A Delsarte–Yudin test of the mirrors of the reflection group G(6, 6, 4) as a ground state of 1/(r² + 1)² on ℂP³

N = 36 pure states of a system with 4 levels act as classical particles. Unit vectors x and y have the distance r = √(1 − |⟨x,y⟩|²). The energy E sums 1/(r² + 1)² over all 630 pairs, and E₀ is its minimum. The candidate is the states (|i⟩ + ω|j⟩)/√2 with i < j and ω⁶ = 1.

Bounds are rounded outwards (lower ones down, upper ones up). Unlike other decimals, differences from a bound (also as percentages) use its printed value.

On the same two levels, the other phases give |1 + ω|²/4 = 3/4, 1/4, 0, 1/4, 3/4. The 24 states that share one level give 1/4, and the rest are orthogonal.

With t = |⟨x,y⟩|², a pair has f(t) = 1/(2 − t)². The zonal polynomials of ℂP³ are P₁ = (4t − 1)/3, P₂ = (15t² − 10t + 1)/6, P₃ = (56t³ − 63t² + 18t − 1)/10, P₄ = (210t⁴ − 336t³ + 168t² − 28t + 1)/15, … Decimals are calculated from unrounded values, and then rounded.
t | partners n | f | P₁ | P₂ | P₃ | P₄
0 | 7 | 1/4 | −1/3 | 1/6 | −1/10 | 1/15
1/4 | 26 | 16/49 | 0 | −3/32 | 7/160 | 3/640
3/4 | 2 | 16/25 | 2/3 | 31/96 | 11/160 | −103/1920
So E/N = ½ Σ n f = 56447/9800. The candidate's structure factors S_k = 1 + Σ n P_k are S₁ = 0, S₂ = 3/8, S₃ = 63/40, S₄ = 237/160, so it's a 1-design. Any configuration's S_k are sums of squares, and for h = Σ c_k P_k,
2E/N = 36c₀ − h(1) + Σ n (f − h) + Σ_(k≥1) c_k S_k.
A bound needs h ≤ f and c₁, c₂, … ≥ 0.

Interpolating f at its own 0, 1/4, 1/4, 3/4, 3/4 gives Newton coefficients 1/4, 15/49, 92/343, 2736/8575, 14528/42875, and h = 0.340931 + (104994/300125) P₁ + (41008/214375) P₂ + (23456/300125) P₃ + (7264/300125) P₄. It proves E₀/N ≥ 5.6445, and misses the candidate by (c₂S₂ + c₃S₃ + c₄S₄)/2 ≈ 0.115.

In an ideal 2-design, the 35 partners would have Σt = 8, Σt² = 13/5. Radau quadrature puts them at 0 and the root of 40t − 13, with weights 10.38, 24.62. The divided differences of f at 0, 13/40, 13/40 are
order 0: 1/4, 1600/4489, 1600/4489
order 1: 1470/4489, 128000/300763
order 2: 90800/300763
Newton's products expand as
t = 1/4 + (3/4) P₁
t(t − 13/40) = 3/160 + (41/160) P₁ + (2/5) P₂
So h = 0.337527 + (97135/300763) P₁ + (36320/300763) P₂. The slack f − h = (400/300763)t(t − 13/40)²(588 − 227t)/(2 − t)² is nonnegative on [0, 1). Hence E₀/N ≥ (36c₀ − h(1))/2 ≈ (36 × 0.337527 − 0.78125)/2, and
5.6848 ≤ E₀/N ≤ 5.7599.

These bounds differ by 0.0751, which is 36% of the 0.210 saved over random positions. Of the slack, 5.6% comes from t = 1/4, 64.2% from t = 3/4 and 30.2% from S₂. The candidate is not a ground state: numerical descent reaches a verified E/N ≤ 5.6890, which is below the candidate's E/N by 0.0709, or 94% of the gap. So 5.6848 ≤ E₀/N ≤ 5.6890.

Lower degrees give 5.57 (degree 1, contacts at 0.229).